How much frustration a ferromagnet on the square-hexagon-dodecagon lattice with the short diagonals of its hexagons survives, J = (−1, −1, −0.5, J₄)

Spins 1/2 sit on the infinite square-hexagon-dodecagon lattice with the short diagonals of its hexagons. Its 2D cell has twelve sites (A1 to A12), and A12(0,1) is A12 shifted by (0,1) cells. Each cell's 30 bonds form four symmetry classes:
class 1, J₁ = −1: A1–A7, A2–A5, A3–A4, A6–A11, A8–A12, A9–A10 (making dimers)
class 2, J₂ = −1: A1–A12(0,1), A2–A6, A3–A9(1,0), A4–A10(1,0), A5–A11, A7–A8(0,1) (making dimers)
class 3, J₃ = −0.5: A1–A2, A3–A7, A4–A5, A6–A9, A8–A11, A10–A12 (making dimers)
class 4, J₄ > 0: A1–A3, A1–A5, A2–A4, A2–A7, A3–A5, A4–A7, A6–A8, A6–A10, A8–A10, A9–A11, A9–A12, A11–A12 (short diagonals, making triangles)
H = Σ J Sᵢ·Sⱼ counts each bond once, with ħ = 1. Bound J₄*, the largest J₄ at which the fully polarized state is a ground state.

Bounds, including the single magnon's threshold, are rounded outwards (lower ones down, upper ones up). Gaps and percentages come from the printed bounds, but the figure after “at least” is the exact difference, rounded down.

Let p₁, p₂, p₃, p₄ average the singlet projector Π = 1/4 − S·S by class. A cell's energy exceeds the polarized state's by 6p₁ + 6p₂ + 3p₃ − 12J₄p₄. Three spins obey aΠ₁₂ + bΠ₂₃ ≥ Π₁₃/(1/a + 1/b) for a, b > 0, like conductances in series. The path A1–A7–A3 spans a class-4 bond. Sharing each ferromagnetic coupling among that path's symmetry copies gives 1/2 to its one class-1 bond and 1/4 to its one class-3 bond. So J₄* ≥ 1/(2 + 4) = 1/6.

To test a magnon, tilt the spins by small angles proportional to u = −6, −1, −1, 1, 1, −1, −6, 6, −1, 1, 1, 6 on A1, A2, A3, A4, A5, A6, A7, A8, A9, A10, A11, A12, changing sign with each step along the second axis. A bond's Π is then proportional to (Δu)², and by class Σ(Δu)² is 4 × 2² = 16, 0, 4 × 5² = 100 and 4 × 2² + 4 × 5² + 4 × 7² = 312. So J₄* ≤ (16 + 0.5 × 100)/312 = 11/52 < 0.212.

Each of these optimized states lies below the polarized one for J₄ over its entry, by interval arithmetic.
state | J₄* ≤
two magnons over 3000 nearby relative positions, with Bloch phases (0°, 180°) per cell | 0.210
three magnons over 9000 nearby relative positions, with Bloch phases (0°, 0°) per cell | 0.209
four magnons over 12000 nearby relative positions, with Bloch phases (0°, 180°) per cell | 0.211
24 unentangled spins, repeated by (1,0) (1,−2), with p₄ = 0.32 | 0.222
two 12-site clusters, repeated by (1,0) (1,−2), with p₄ = 0.37 | 0.211
two 12-site clusters joined by two 4-site and two 3-site gates, repeated by (1,0) (1,−2), with p₄ = 0.37 | 0.204

Spread the coefficients of 6p₁ + 6p₂ + 3p₃ − 12J₄p₄ over a cluster to make an operator W, perhaps with added terms whose weights cancel over equivalent places. If W ≥ 0, then summing its symmetry copies shows that no state lies below the polarized one, so J₄* ≥ J₄. Here are six of 50 clusters tried with tuned weights, each the best trade-off of bound and simplicity in its size range, except IV, picked as a weaker contrast:
I, A1 with four of its five neighbours and one further site: A1, A7, A2, A3, A5, A8(0,1)
II, A1 with its five neighbours and two further sites: A1, A7, A2, A3, A5, A12(0,1), A8(0,1), A10(0,1)
III, A1 with its five neighbours and five further sites: A1, A7, A2, A3, A5, A4, A12(0,1), A8(0,1), A10(0,1), A11(0,1), A6
IV, a class-4 triangle with its six neighbours and three further sites: A1, A3, A5, A2, A4, A7, A11, A9(1,0), A12(0,1), A6, A8(0,1), A10(1,0)
V, A1 with its five neighbours and seven further sites: A1, A7, A2, A3, A5, A4, A12(0,1), A8(0,1), A10(0,1), A11(0,1), A9(0,1), A6, A11
VI, a class-2 bond with its eight neighbours and four further sites: A1, A12(0,1), A7, A8(0,1), A2, A10(0,1), A3, A11(0,1), A5, A9(0,1), A4, A6(0,1), A6, A4(−1,1)
The table has the best J₄ at which a search by Newton's method certified each, to 0.001, with the number of free weights in brackets.
cluster | sites | equal weights | tuned weights | added pair terms | added four-site terms | gap relative to 0.204 | seconds
I | 6 | 0.092 | 0.172 (5) | 0.173 (6) | 0.174 (9) | 15% | 0.3
II | 8 | 0.082 | 0.177 (9) | 0.178 (15) | 0.179 (60) | 12% | 1
III | 11 | 0.156 | 0.181 (16) | 0.182 (37) | not run | 11% | 15
IV | 12 | 0.157 | 0.180 (1) | none free | not run | 12% | 0.7
V | 13 | 0.093 | 0.183 (21) | 0.184 (53) | not run | 9.8% | 51
VI | 14 | 0.181 | 0.183 (11) | 0.183 (26) | not run | 10% | 29

At J₄ = 0.18, number the sites of IV from 1 to 12 and share out these weights evenly:
Π, class 1, total 6: 6 over 1–6, 2–5, 3–4; 0 over 7–10, 8–12, 9–11
Π, class 2, total 6: 6 over 1–9, 2–8, 3–7, 4–10, 5–12, 6–11
Π, class 3, total 3: 3 over 1–4, 2–6, 3–5
Π, class 4, total −2.16: −2.16 over 1–2, 1–3, 2–3, 4–5, 4–6, 5–6
Interval Cholesky factorization proves W ≥ 0.0050 outside the polarized multiplet, where it vanishes, so J₄* ≥ 0.18.

The best lower bound is the table's entry for V with added pair terms, whose certificate isn't printed. So 0.184 ≤ J₄* ≤ 0.204. Cluster V closes 46% of the distance from 1/6 to 0.204. The softest single magnon found would put the threshold at 0.212, which the state of two 12-site clusters joined by two 4-site and two 3-site gates proves too high by at least 0.007.